Ring puckering of 4-methylenecyclopentene

Let x measure the puckering of the five-membered ring in 4-methylenecyclopentene (SMILES C=C1CC=CC1), as mass-weighted distance from planarity along a relaxed path, in units of 1.8 √u Å. In cm⁻¹, on the whole line,

H = −5.2 d²/dx² + V, V = −24.3x² + 111.7x⁴.

V was fitted to MP2/def2-TZVP energies for |x| ≤ 1.5 (rms error 1 cm⁻¹); the rounded numbers define H. Bound the lowest even and odd levels, E₀ and E₁, and their difference δ. All claims are about this model, not about experiment.

Bounds, including derived ones and any figure marked "at most", are rounded outwards (lower ones down, upper ones up). Widths, ratios and the percentage come from the printed numbers.

V has minima of −1.32 at x = ±0.330, with harmonic quantum 31.79. A tangent to V as a function of x² is an oscillator that lies under it:

V ≈ −5.406 + 24.848x² + 111.7(x² − 0.22)².

Dropping the last term gives E₀ ≥ 5.96, from −5.406 + √(5.2·24.848). That falls short of the best upper bound below by 45% of the zero-point energy, 13.28. The tangent at x² = 0.4 gives E₁ ≥ 37.30, from −17.872 + 3√(5.2·65.06).

Bazley and Fox keep part of what was dropped: R² ≥ RPR for any projector P. For that take

V = −403.237 + 400.16x² + 111.7(x² − 1.9)².

Its oscillator has states |n⟩ at −403.237 + 45.6161(2n + 1), and R = x² − 1.9 has ⟨n|R|n⟩ = 0.05700(2n + 1) − 1.9 and ⟨n + 2|R|n⟩ = 0.05700√((n + 1)(n + 2)). The rest of V is 111.7R². With P on the first N states of a given parity, only finitely many levels move. For N = 1, R|0⟩ = −1.843|0⟩ + 0.08061|2⟩, so the even block is

[21.79, −16.59; −16.59, −174.43],

with lowest eigenvalue at least −175.9; the first unmoved even level is 7.308. The smaller of the two bounds E₀, and is still below the tangent bound. Upper ends in the table are Ritz values in the same N + 1 states.

N | E₀ | E₁ | δ | width/final δ | time
1 | [−176, 14] | [−87, 50] | [−101, 226] | 9.4 | 8 ms
2 | [−3, 13] | [45.4, 46.9] | [32, 50] | 0.52 | 7 ms
3 | [11.941, 11.963] | [46.60, 46.73] | [34.63, 34.79] | 0.0046 | 6 ms
4 | [11.9557, 11.9624] | [46.708, 46.722] | [34.745, 34.767] | 0.00063 | 7 ms
5 | [11.962059, 11.962144] | [46.720518, 46.720579] | [34.75837, 34.75852] | 4.3×10⁻⁶ | 9 ms
6 | [11.962122, 11.962138] | [46.720520, 46.720578] | [34.758382, 34.758456] | 2.1×10⁻⁶ | 8 ms

The two brackets separate at N = 2. At N = 3 the lower bound on E₀ is off by at most 0.022 and the upper one by at most 0.00088. The last row also gives E₂ in [96.64274, 96.64325] and E₃ in [154.4523, 154.4545]. Since E₀ > V(0) = 0, proved by the tangent and from N = 3 on, the ground state of 4-methylenecyclopentene has its density's maximum at planarity, despite the barrier of 1.32 cm⁻¹.

With the same V and other masses, and R chosen afresh for each:

change | kinetic coefficient | N | E₀ | δ | lower end/34.758382
D for H throughout | 3.72 | 7 | [9.22669, 9.22670] | [27.332, 27.333] | 0.786
T for H throughout | 2.9 | 6 | [7.57475, 7.57476] | [22.824, 22.825] | 0.657

Gaps and ratios use the printed bounds unless stated. Intermediate decimals and uncertified values are each rounded from full precision. The final bounds are the row N = 6, and the worked block is the row N = 1.